Free energy of a spin-1/2 Heisenberg cluster on a 2×2×3 cubic block

Quantum spins a, b, c, d, e, f, g, h, i, j, k, l of size 1/2 have H = ΣJ S·S′ = 3 (a·b + a·c + b·d + c·d + e·f + e·g + f·h + g·h + i·j + i·k + j·l + k·l) + a·e + b·f + c·g + d·h + e·i + f·j + g·k + h·l. With ħ and Boltzmann's constant 1, bound F = −T ln Z at T = 4.

Bounds are rounded outwards (lower ones down, upper ones up), and the gaps between them come from the printed numbers.

There are 2¹² = 4096 states. With X = S(S + 1) = 3/4, the means mₙ of Hⁿ over them are m₁ = 0, m₂ = ΣJ²XX′/3 = (12×9×(3/4)² + 8×(3/4)²)/3 = 87/4 and, with no triangles, m₃ = −ΣJ³XX′/6 = −(12×27×(3/4)² + 8×(3/4)²)/6 = −249/8. Exact integer traces give the next ones as 21861/16, −48135/8, 2321463/16, −150407271/128.

Adding angular momenta, 3 b·(a + d) ≥ −3, 3 c·(a + d) ≥ −3, e·(a + i) ≥ −1, f·(b + j) ≥ −1, g·(c + k) ≥ −1, h·(d + l) ≥ −1, 3 f·(e + h) ≥ −3, 3 g·(e + h) ≥ −3, 3 j·(i + l) ≥ −3 and 3 k·(i + l) ≥ −3, so H ≥ −22. Parallel spins give the ceiling 11.

Z/4096 is the mean over the spectrum of φ(x) = exp(−(1/4)x), whose derivatives alternate in sign. A Gauss, Radau or Lobatto rule replaces the spectrum by a few weighted nodes with the same first K moments. It fixes none, one or both of those two ends as nodes, and the others are the roots of an orthogonal polynomial. By Hermite's remainder it overestimates Z if it has a node at −22, and otherwise underestimates it.
K = 2: Radau gives (87/2023) φ(−22) + 0.9570 φ(87/88) ≈ 10.52 + 0.75, so F ≥ −42.960.
   Radau gives (484/571) φ(−87/44) + (87/571) φ(11) ≈ 1.38960 + 0.00974, so F ≤ −34.615.
K = 3: Lobatto gives 0.016343 φ(−22) + 0.87574 φ(−0.9449) + 0.10792 φ(11) ≈ 3.999 + 1.109 + 0.007, so F ≥ −39.800.
   Gauss, from the roots of 116x² + 166x − 2523, gives 0.4242 φ(−5.434) + 0.5758 φ(4.003) ≈ 1.650 + 0.212, so F ≤ −35.757.
K = 4: Radau, from the roots of 99938x² − 56149x − 1976751, gives 0.004134 φ(−22) + 0.51912 φ(−4.1754) + 0.4767 φ(4.737) ≈ 1.0116 + 1.4744 + 0.1459, so F ≥ −37.142.
   Radau, from the roots of 26678x² + 137759x − 383346, gives 0.26282 φ(−7.1683) + 0.692022 φ(2.00456) + 0.04516 φ(11) ≈ 1.5774 + 0.4193 + 0.0029, so F ≤ −36.042.
K = 5: Lobatto, from the roots of x² + 3.1014x − 16.318, gives 0.001777 φ(−22) + 0.3481 φ(−5.878) + 0.6161 φ(2.776) + 0.03402 φ(11) ≈ 0.435 + 1.513 + 0.308 + 0.002, so F ≥ −36.529.
   Gauss, from the roots of x³ + 3.9880x² − 57.112x − 55.614, gives 0.11818 φ(−9.4227) + 0.6168 φ(−0.9277) + 0.2650 φ(6.362) ≈ 1.246 + 0.778 + 0.054, so F ≤ −36.196.
K = 6: Radau, from the roots of x³ + 0.96344x² − 55.413x + 4.2110, gives 0.0006652 φ(−22) + 0.1820 φ(−7.977) + 0.6127 φ(0.07610) + 0.2046 φ(6.937) ≈ 0.163 + 1.337 + 0.601 + 0.036, so F ≥ −36.309.
   Radau, from the roots of x³ + 9.36036x² − 29.3704x − 132.812, gives 0.062546 φ(−10.936) + 0.49468 φ(−2.7853) + 0.4230 φ(4.360) + 0.01975 φ(11) ≈ 0.963 + 0.993 + 0.142 + 0.001, so F ≤ −36.236.

Twenty traces took 36 s. Gaps are relative to −T ln 4096 − F, which is 2.98 at the last row's midpoint, and K = 11 is skipped.
K | F ≥ | F ≤ | gap
6 | −36.309 | −36.236 | 2.4%
7 | −36.267 | −36.250 | 0.57%
8 | −36.2569 | −36.2535 | 0.11%
9 | −36.25496 | −36.25430 | 0.022%
10 | −36.25459 | −36.25447 | 0.0040%
12 | −36.2545124 | −36.2545096 | 9.4×10⁻⁵%
For the lower bound at K = 6, the bond-by-bond floor −33 gives −36.460, and the floor −18.52 from a certified diagonalization gives −36.285.

The susceptibility has χT = tr M²e^(−H/T)/Z, with M = ΣSᶻ. The same rules bound that trace, on the spectrum weighted by M², and it is divided by the opposite bound on Z. The mean of M² over all states is ΣX/3 = 3, that of M²H is (2/9)ΣJXX′ = 11/2, and higher powers of H give 71, 2075/8, 66155/16, 32891/2. With K = 12:
T | F ≥ | F ≤ | χT ≥ | χT ≤
16 | −133.784 | −133.783 | 2.667 | 2.668
8 | −67.977 | −67.976 | 2.359 | 2.360
4 | −36.255 | −36.254 | 1.815 | 1.816
2 | −22.742 | −22.736 | 1.010 | 1.015
1 | −19.53 | −18.87 | 0.15 | 0.73